Building a superpotential for a Green–Sellin–Zachor potential, one function at a time

In the continuum in three dimensions, H = −½∇² + V(r) in atomic units, with V(r) = −(1 + 30/(1 + 0.5(e^(2r) − 1)))/r. Bound the lowest level E with ℓ = 0 and with ℓ = 1 by factorizing H. Errors are relative to the binding energy.

Bounds are rounded outwards (lower ones down, upper ones up). Errors come from the printed numbers, unless stated otherwise; those marked "under" are worst cases, rounded up.

For ℓ = 0 and any φ(r), let A = d/dr − 1/r + φ. On reduced radial functions H = ½A†A + L, where L = V + ½(φ′ + 2φ/r − φ²), so E ≥ inf L (Barta), as A†A ≥ 0. If the solution of Au = 0 has a finite norm and energy, it gives the upper bound ⟨L⟩. Maximizing inf L is a convex problem. Of 27 candidate terms, each step adds the one that does best and can be rounded and proved in interval arithmetic, with near ties going to the shorter formula. A few of the others, picked by rank, are compared with it, using unrounded and uncertified optima. The tables give each step's bounds, L at a few radii, and the time to round and prove the lower bound. Errors are measured from the middle of the node count's interval.

1. Alone, a constant leaves an error of 6.8%. Using 1/(0.2 + r) instead would make it 2.2 times as large, and using e^(−5r) instead would make it 2.6 times as large. With φ = 31, L = 30/r − 480.5 − 30/(r(0.5 + 0.5e^(2r))) ≥ −481, tightest at r = ∞. Here u = r exp(−31r).
2. Adding 1/(0.2 + r) removes 93% of the error. That gain would be 99% as large with e^(−5r), 53% with 1/r and under 1% with r e^(−25r²). With φ = 30.08 + 0.21/(0.2 + r), L = 29.08/r − 452.4032 + 0.21/(r(0.2 + r)) − 6.3168/(0.2 + r) − 0.12705/(0.2 + r)² − 30/(r(0.5 + 0.5e^(2r))) ≥ −452.6, tightest at r ≈ 0.028 and ∞. Here u = r (0.2 + r)^(−0.21) exp(−30.08r).
3. Adding r e^(−5r) removes 96% of the error. That gain would be 98% as large with r/(0.04 + r²), 72% with r/√(0.0025 + r²) and under 1% with 1/r. With φ = 30.02 + 0.196/(0.2 + r) + 4.9r e^(−5r), L = 29.02/r − 450.6002 + 0.196/(r(0.2 + r)) − 5.88392/(0.2 + r) − 0.117208/(0.2 + r)² − 30/(r(0.5 + 0.5e^(2r))) + 7.35e^(−5r) − 159.348r e^(−5r) − 0.9604r e^(−5r)/(0.2 + r) − 12.005r²e^(−10r) ≥ −450.605, tightest at r ≈ 0.050 and ∞.
4. Adding e^(−5r) removes 65% of the error. That gain would be 92% as large with r/√(0.04 + r²). With φ = 30.01 + 0.3/(0.2 + r) + 4.68r e^(−5r) − 0.5068e^(−5r), φ′ = −7.5/(1 + 5r)² + 4.68(1 − 5r)e^(−5r) + 2.534e^(−5r) and L ≥ −450.557, tightest at r ≈ 0.018 and 0.071.
5. Adding e^(−20r) removes 98% of the error. That gain would be 90% as large with r/(0.04 + r²). With φ = 30.01 + 0.656/(0.2 + r) + 1.099r e^(−5r) − 2.03503e^(−5r) − 0.254924e^(−20r), φ′ = −16.4/(1 + 5r)² + 1.099(1 − 5r)e^(−5r) + 10.17515e^(−5r) + 5.09848e^(−20r) and L ≥ −450.53157, tightest at r ≈ 0.014 and 0.036.

A validated node count gives −450.531125 < E < −450.531124.
step | lower | error | upper | error | L(0.005) | L(0.021) | L(0.043) | L(0.076) | L(0.1) | time
1 | −481 | 6.8% | −450.5311205 | 8.9×10⁻⁷% | −451 | −451 | −451 | −451 | −451 | 10 ms
2 | −452.6 | 0.46% | −450.5253 | 0.0013% | −435.4 | −452.2 | −451.9 | −449.1 | −447.2 | 70 ms
3 | −450.605 | 0.016% | −450.531052 | 0.000016% | −450.504 | −450.545 | −450.600 | −450.535 | −450.327 | 0.1 s
4 | −450.557 | 0.0057% | −450.531111 | 3.0×10⁻⁶% | −450.279 | −450.555 | −450.541 | −450.554 | −450.504 | 0.2 s
5 | −450.53157 | 0.000099% | −450.5311241 | under 2×10⁻⁷% | −450.52926 | −450.53150 | −450.53153 | −450.53122 | −450.53148 | 0.3 s

Refitting without one term multiplies the final unrounded error by 45 (a constant), 110 (1/(0.2 + r)), 65 (r e^(−5r)), 79 (e^(−5r)) and 61 (e^(−20r)).

For ℓ = 1, L = V + ½(φ′ + 4φ/r − φ²).

1. Alone, 1/(0.5 + r) leaves an error of 14%. Using e^(−2r) instead would make it 1.2 times as large, and using a constant instead would make it 2.4 times as large. With φ = 10/(0.5 + r), L = −1/r + 20/(r(0.5 + r)) − 55/(0.5 + r)² − 30/(r(0.5 + 0.5e^(2r))) ≥ −103.1, tightest at r ≈ 0.13. Here u = r² (0.5 + r)⁻¹⁰.
2. Adding r/(0.25 + r²) removes 97% of the error. That gain would be 99% as large with r e^(−4r²). With φ = 7.93/(0.5 + r) + 5.93r/(0.25 + r²), L = −1/r + 15.86/(r(0.5 + r)) + 14.825/(0.25 + r²) − 35.40745/(0.5 + r)² − 47.0249r/((0.5 + r)(0.25 + r²)) − 23.51245r²/(0.25 + r²)² − 30/(r(0.5 + 0.5e^(2r))) ≥ −90.82, tightest at r ≈ 0.085 and 0.22. Here u = r² (0.25 + r²)^(−2.965) (0.5 + r)^(−7.93).
3. Adding a constant removes 86% of the error. That gain would be 49% as large with r e^(−100r²). With φ = 1.06/(0.5 + r) + 0.71r/(0.25 + r²) + 13.45, L = 25.9/r − 90.45125 + 2.12/(r(0.5 + r)) − 14.257/(0.5 + r) + 1.775/(0.25 + r²) − 9.5495r/(0.25 + r²) − 1.0918/(0.5 + r)² − 0.7526r/((0.5 + r)(0.25 + r²)) − 0.96205r²/(0.25 + r²)² − 30/(r(0.5 + 0.5e^(2r))) ≥ −90.484, tightest at r ≈ 0.099 and 0.26.

A validated node count gives −90.4312372 < E < −90.4312371.
step | lower | error | upper | error | L(0.03) | L(0.09) | L(0.15) | L(0.24) | L(0.4) | time
1 | −103.1 | 14% | −88.6 | 2.0% | 58.7 | −95.9 | −101.9 | −87.6 | −61.3 | 20 ms
2 | −90.82 | 0.43% | −90.420 | 0.012% | −83.77 | −90.77 | −90.57 | −90.79 | −85.86 | 50 ms
3 | −90.484 | 0.058% | −90.431181 | 0.000062% | −88.83 | −90.478 | −90.454 | −90.480 | −90.224 | 0.1 s

At step 3 the dual optimum (uncertified), the lowest-energy distribution that these terms can't rule out, puts probabilities 0.60 and 0.40 at r ≈ 0.0963 and 0.264. Its ⟨r⟩ ≈ 0.163 and ⟨V⟩ ≈ −210 compare with the true 0.162 and −210.

These factorizations alone put the excitation energy between 360.047 and 360.101.